Gap of an XYZ ferromagnet at its factorizing field on the square–octagon lattice

Spins ½ sit on the square–octagon lattice (each site has 2 square bonds and 1 linking bond). H sums a term h over the bonds: P + (1/2)Q on square bonds and 2P + Q on linking bonds, where P projects on |↑↑⟩ − 2|↓↓⟩ and Q on the singlet. Bound the least nonzero level Δ in the limit of large tori.

All bounds are rounded outwards (lower ones down, upper ones up). The percentage width comes from the printed bounds.

In Pauli matrices, h = 3/8 − (13/40)XX′ + (3/40)YY′ + (1/8)ZZ′ − (3/20)(Z + Z′) on square bonds and h = 3/4 − (13/20)XX′ + (3/20)YY′ + (1/4)ZZ′ − (3/10)(Z + Z′) on linking bonds. The two uniform products of |↑⟩ ± (√2/2)|↓⟩ have zero energy, and overlap by 1/3 per site.

Upper bounds. Call one ground state's spin 0 and the orthogonal spin 1. Then h on square bonds gives 01 the energy 13/20 and 11 the energy 1/5, with amplitude 3/20 for 01 ↔ 10 and −√2/5 for 01 ↔ 11; h on linking bonds gives 01 the energy 13/10 and 11 the energy 2/5, with amplitude 3/10 for 01 ↔ 10 and −2√2/5 for 01 ↔ 11. Waves of a few flips become orthogonal to both ground states on large tori. One flip spread evenly over all sites costs 2 × 4/5 + 1 × 8/5 = 16/5. The normalized uniform waves of one flip, two on square bonds and two on linking bonds have the matrix [[16/5,−2√2/5,−4/5], [−2√2/5,41/10,0], [−4/5,0,3]], whose lowest level gives Δ ≤ 2.22. The best one-flip Bloch wave found gives Δ ≤ 2.01. Bloch waves of all configurations within 1, 2 moves of one flip (10, 32 per cell, 0.04 s) give 1.98, 1.93, and 57.3% of the best one's weight is on single flips. Allowing up to 5 moves gains nothing in the first 3 digits.

Lower bounds come from H² ≥ γH. In H², products of disjoint bonds are ≥ 0, and adjacent ones obey {h,h′} ≥ −c(h + h′), with c set by the worse parity sector of three spins:
linking then square, on ↓↑↑, ↑↓↑, ↑↑↓, ↓↓↓: h + h′ = [[14,−10,0,−8], [−10,15,−5,0], [0,−5,13,−16], [−8,0,−16,48]]/20, {h,h′} = [[40,−45,89,−168], [−45,50,−45,80], [89,−45,40,−168], [−168,80,−168,512]]/200, c = 0.3878 ≤ 0.388
square then square, on ↓↑↑, ↑↓↑, ↑↑↓, ↓↓↓: h + h′ = [[9,−5,0,−8], [−5,10,−5,0], [0,−5,9,−8], [−8,0,−8,32]]/20, {h,h′} = [[40,−45,89,−168], [−45,50,−45,80], [89,−45,40,−168], [−168,80,−168,512]]/400, c = 49/180
Also (1/2)h ≤ h² ≤ h on square bonds and h ≤ h² ≤ 2h on linking bonds. So the weakest bonds, the square ones, are left with γ = 1/2 − 2 × 0.388 − 2 × 49/180 ≈ −0.82, which proves nothing.

Knabe's argument squares the star of bonds at each site, which counts each adjacent pair once and each h² twice. The star of 3 has gap (35 − 2√145)/20 ≥ 0.545. Then the weakest bonds, the linking ones, are left with γ = 0.545 + 0.545 − 2 ≈ −0.91, which proves nothing.
The squares of bonds have gap 9/10. Square each instead, correct the count of h², and pay c for the adjacent pairs left over. Then the weakest bonds, the linking ones, are left with γ = 1 − 4 × 0.388 ≈ −0.55, which proves nothing.

A semidefinite program instead splits H² − γH, sharing out its nearby products and each P and Q among clusters so that every cluster's operator is ≥ 0:
clusters added | shapes so far | unknown weights | Δ ≥ | seconds
three connected sites | 2 | 6 | fails (≈ −0.45) | 0.02
a site with its neighbours and all their mutual bonds | 3 | 12 | 0.277 | 0.03
loops of 4 and 8 sites | 5 | 26 | 0.946 | 0.7
all connected sets of 4 | 8 | 47 | 0.946 | 0.7
all connected sets of 5 | 15 | 133 | 1.02 | 0.9
Without the products of disjoint bonds, the last row would give 0.351.

So 1.02 ≤ Δ ≤ 1.93, a width of 47% of the upper bound.